A biaxial molecular magnet of spin 33/2 in a tilted field: bounds from sums of squares

A giant spin has the anisotropy D S_z² + E′(S_x² − S_y²), with D = 1 and E′ = −0.2, so that x is its easy axis and z its hard one. The Zeeman field is (30, 0, 3). On the 34 states of S = 33/2, with [S_x, S_y] = iS_z,
H = −0.2 S_x² + 0.2 S_y² + S_z² − 30 S_x − 3 S_z.
Bound the lowest eigenvalue E.

Bounds are rounded outwards (lower ones down, upper ones up). Gaps and percentages come from the printed numbers, unless stated otherwise.

A coherent state along the unit vector n has ⟨S_x²⟩ = 264 n_x² + 8.25, so ⟨H⟩ = −52.8 n_x² + 52.8 n_y² + 264 n_z² − 495 n_x − 49.5 n_z + 8.25. At n = (√0.998064, 0, 0.044), E ≤ −540.635. At the unrounded minimum the curvatures of ⟨H⟩/S are 42.829 and 68.355, so harmonic fluctuations would lower its −540.6353 by (√68.355 − √42.829)²/4, to −541.3778 (uncertified). With m the projection on the unrounded best n, the states m = 31/2 and 29/2 lie 55.6 and 110 above m = 33/2, and |⟨33/2|H|29/2⟩| ≈ 9.16. Mixing m ≥ 29/2 gives E ≤ −541.3964, m ≥ 25/2 gives E ≤ −541.4109 and m ≥ 17/2 gives E ≤ −541.4112.

Berezin–Lieb. H is an integral over coherent-state projectors, which resolve the identity, of a function found by S_x → 17.5 n_x and S_x² → 17.5·18 n_x² − 8.75. So E is at least that function's minimum on the sphere. The function is −63 n_x² + 63 n_y² + 315 n_z² − 525 n_x − 52.5 n_z − 8.75. Adding 324.45 (n² − 1) and completing squares, E ≥ −8.75 − 324.45 − 262.5²/261.45 − 26.25²/639.45 ≥ −597.832.

Real squares. Adding 1.08 times the Casimir S_x² + S_y² + S_z² = 288.75 gives H + 311.85 = 0.88 S_x² + 1.28 S_y² + 2.08 S_z² − 30 S_x − 3 S_z. Completing each square, E ≥ −311.85 − 15²/0.88 − 1.5²/2.08 ≥ −568.614. Equality would need the sharp values S_x ≈ 17.0, S_y = 0 and S_z ≈ 0.721, against ΔS_y ΔS_z ≥ |⟨S_x⟩|/2 ≈ 8.5.

Complex squares are positive too, and bring in the commutators:
A = 0.8618 S_x + 0.0294 iS_y − 14.19385, A†A = 0.74269924 S_x² + 0.00086436 S_y² − 24.46451986 S_x − 0.02533692 S_z + 201.4653778225,
B = 2.0618 S_z − 1.6123 iS_y − 1.4853, B†B = 2.59951129 S_y² + 4.25101924 S_z² − 3.32424014 S_x − 6.12478308 S_z + 2.20611609.
With 1.0618 times the Casimir,
H + 306.59475 = 0.8618 S_x² + 1.2618 S_y² + 2.0618 S_z² − 30 S_x − 3 S_z = A†A/0.8618 + B†B/2.0618 + r S_y² − 14.19385²/0.8618 − 1.4853²/2.0618,
where r = 1.2618 − 0.0294²/0.8618 − 1.6123²/2.0618 ≈ 1.2×10⁻⁸ > 0. So E ≥ −306.59475 − 14.19385²/0.8618 − 1.4853²/2.0618 ≥ −541.438.

Diagonalization gives E ≤ −541.411214, which is about 0.776 below the best coherent state's −540.6353. Gaps are shares of that 0.776. The ground state's unrounded moments give ⟨A†A/0.8618⟩ ≈ 0.025, ⟨B†B/2.0618⟩ ≈ 0.00094 and ⟨r S_y²⟩ ≈ 1.3×10⁻⁷. The harmonic estimate is too high by 4.3%. The best sums of squares of polynomials of degree d in the spin give these bounds, beside the (uncertified) moments of their dual solutions. Each row has its own certificate, which isn't printed, so d = 1 can beat the rounded squares above.
d | operators | E ≥ | gap | ⟨S_x²⟩ | ⟨S_y²⟩ | ⟨S_z²⟩ | ⟨S_x⟩ | ⟨S_z⟩ | time
1 | 4 | −541.437521 | 3.4% | 271.26 | 10.53 | 6.96 | 16.47 | 0.72 | 20 ms
2 | 9 | −541.411215 | 0.00013% | 271.29 | 10.44 | 7.01 | 16.47 | 0.72 | 70 ms
exact | – | −541.411215 | – | 271.29 | 10.44 | 7.01 | 16.47 | 0.72 | –

For other spins, with the linear terms multiplied by S/16.5, the energy, that scale and each method's gap are below. The row S = 33/2 uses the figures above, and the others unrounded ones.
S | E ≤ | scale | Berezin–Lieb | real squares | d = 1 | d = 2
4 | −30.143 | 0.186 | 7698% | 3474% | 14% | ≤0.01%
8 | −124.998 | 0.375 | 7413% | 3492% | 7.0% | ≤0.01%
33/2 | −541.411 | 0.776 | 7271% | 3506% | 3.4% | 0.00013%
33 | −2183.858 | 1.55 | 7205% | 3512% | 1.7% | ≤0.01%
66 | −8771.852 | 3.11 | 7172% | 3516% | 0.84% | ≤0.01%